Lehmann's bounds on two ¹A₁′ levels of HeH₅⁵⁺ (centred pentagon, R = 2 bohr)

Two electrons move in the continuum around fixed nuclei: H(1), H(2), H(3), H(4) and H(5) go round a regular pentagon, at a distance R from He at its centre, where R = 2. In atomic units Ĥ = h₁ + h₂ + 1/r₁₂, with h = −∇²/2 − 2/r_He − 1/r_H(1) − 1/r_H(2) − 1/r_H(3) − 1/r_H(4) − 1/r_H(5). Energies omit the nuclear repulsion, 5·2/2 + 5·1/2.351 + 5·1/3.804 ≈ 8.441. The point group is D5h, with He at (0, 0, 0) and H(1) at (2.00, 0, 0) and the others placed by symmetry. In the sector ¹A₁′ (totally symmetric), the levels are E₀ ≤ E₁ ≤ …, with each multiplet counted once. Enclose the lowest few together.

Energy bounds are rounded outwards (lower ones and ρ down, upper ones up), and certified gaps are rounded up. The height above E₀ and its percentage come from the printed bounds.

The states of h below −1.25 are counted by the eigenvalues above 1 of its Birman–Schwinger kernel. Expanding that in 1710 Sturmians, with a bound on the rest, shows that eigenvalue number 24 is at most 0.961, so there are only 23: 4×a₁′ + 3×e₁′ + 3×a₂″ + 3×e₂′ + e₁″ + e₂″. Gaussian orbitals |i⟩ approximate those, and e₁″ + 2×a₁′ + e₁′ + e₂′ + a₂″ more, marked °, allow for correlation. Bounds on their residuals prove h ≥ Σ eᵢ|i⟩⟨i| − 1.25(1 − P), where P projects on all 32. These are the main ones used below, with their radius about the centre of charge, their mean inverse distance from each kind of centre (which shows where they sit) and their e:

orbital | √⟨r²⟩ | ⟨1/r_He⟩ | ⟨1/r_H(1)⟩ | e
1a₁′ | 0.869 | 1.99 | 0.50 | −4.507
1e₁′ | 1.86 | 0.66 | 0.55 | −3.010
2a₁′ | 2.09 | 0.81 | 0.54 | −2.795
3a₁′ | 2.5 | 0.52 | 0.38 | −1.854
4a₁′ | 3.6 | 0.48 | 0.33 | −1.556
5a₁′° | 2.6 | 0.68 | 0.41 | −1.073

Without repulsion a configuration has its bare energy, the sum of its e. A state with an electron outside P is only known to lie above −4.507 − 1.25 = −5.757, a ceiling on every bound from these orbitals. Bazley's projection restores part of the repulsion: by Cauchy–Schwarz, 1/r₁₂ is at least the operator that is (Q r₁₂ Q)⁻¹ on a set Q of configurations and 0 elsewhere, so that replacement lowers every level.

Alone in Q, a configuration is lifted by 1/⟨r₁₂⟩, which is less than its true ⟨1/r₁₂⟩, while the others stay at their bare energies. The lowest few are:

sector | configuration | bare | ⟨r₁₂⟩ | bare + 1/⟨r₁₂⟩ | ⟨1/r₁₂⟩
¹A₁′ | (1a₁′)² | −4.507 − 4.507 = −9.014 | 1.099 | −8.10 | 1.24
¹A₁′ | 1a₁′ 2a₁′ | −4.507 − 2.795 = −7.302 | 2.062 | −6.82 | 0.721
¹A₁′ | 1a₁′ 3a₁′ | −4.507 − 1.854 = −6.361 | 2.448 | −5.95 | 0.500
¹A₁′ | 1a₁′ 4a₁′ | −4.507 − 1.556 = −6.063 | 3.431 | −5.77 | 0.425
¹A₁′ | (1e₁′)² | −3.010 − 3.010 = −6.020 | 2.347 | −5.59 | 0.619
¹A₁′ | (2a₁′)² | −2.795 − 2.795 = −5.590 | 2.717 | −5.22 | 0.491
¹A₁′ | 1a₁′ 5a₁′° | −4.507 − 1.073 = −5.580 | 2.437 | −5.17 | 0.613

That projection supplies a ρ ≤ Eₙ. Take the lowest n Ritz functions ψ of K correlated Gaussians, with upper bounds λ and residuals r = (Ĥ − λ)ψ. If their matrix of (Ĥ − x)(Ĥ − ρ) has k negative eigenvalues, then at least k levels lie between x and ρ, so Eₙ₋ₖ > x. That is Lehmann's bound. Even with half its kinetic energy, h is certified to stay above −7.6. So with T the electrons' kinetic energy and any s > 0, Ĥ + c ≥ (T + s)/2 for c = 15.2 + s/2. Dividing the product by Ĥ + c gives a weighted bound, in which (ρ + c)μ takes the place of ‖r‖² when x is near λ, for a certified μ ≥ 2⟨r|(T + s)⁻¹|r⟩. For comparison, "one by one" estimates the gap from applying that to single functions from the top down, each taking as its ρ the better of the result for the level above and Bazley's bound on it.

¹A₁′ has 6·7/2 (a₁′⊗a₁′) + 4·5/2 (e₁′⊗e₁′) + 4·5/2 (a₂″⊗a₂″) + 4·5/2 (e₂′⊗e₂′) + 2·3/2 (e₁″⊗e₁″) + 1·2/2 (e₂″⊗e₂″) = 55 configurations. With Q made from the lowest orbitals:

orbitals | size of Q | E₀ ≥ | E₁ ≥ | E₂ ≥
1 | 1 | −8.104 | −7.302 | −6.361
3 | 2 | −8.096 | −7.302 | −6.361
4 | 4 | −8.057 | −6.741 | −6.361
5 | 5 | −8.054 | −6.741 | −6.361
9 | 7 | −8.053 | −6.740 | −6.361
14 | 14 | −8.042 | −6.737 | −6.063
23 | 30 | −8.032 | −6.712 | −5.941
28 | 41 | −8.016 | −6.706 | −5.924
32 | 55 | −7.990 | −6.665 | −5.923

Take n = 2, ρ = −5.923, s = 5 and c = 17.7. In brackets is each Ritz value's gap to its weighted lower bound, with both rounded outwards:

K | λ₀ | λ₁ | seconds
4 | −7.837 (1.690) | −6.473 (2.195) | 0.7
8 | −7.894 (0.295) | −6.580 (0.848) | 1.6
16 | −7.914 (0.051) | −6.602 (0.298) | 3.7
32 | −7.9179 (0.0097) | −6.611 (0.049) | 8.5
64 | −7.9186 (0.0011) | −6.6129 (0.0052) | 33
128 | −7.918680 (0.000083) | −6.61307 (0.00062) | 130

At K = 128, the certified gaps compare with the estimates from the matrix's diagonal alone:

level | ‖r‖²/(ρ − λ) | unweighted gap | μ(ρ + c)/(ρ − λ) | weighted gap | one by one
E₀ | 0.152/1.995680 ≈ 0.076 | 0.077 | 1.40×10⁻⁵·11.777/1.995680 ≈ 8.3×10⁻⁵ | 0.000083 | 0.00012
E₁ | 0.203/0.69007 ≈ 0.29 | 0.30 | 3.60×10⁻⁵·11.777/0.69007 ≈ 0.00061 | 0.00062 | 0.00061

level | leading configurations (uncertified) | best enclosure | height above E₀
E₀ | (1a₁′)² 93%, 1a₁′ 2a₁′ 5% | [−7.918763, −7.918680] | —
E₁ | 1a₁′ 2a₁′ 88% | [−6.61369, −6.61307] | [1.304990, 1.305693] (±0.027%)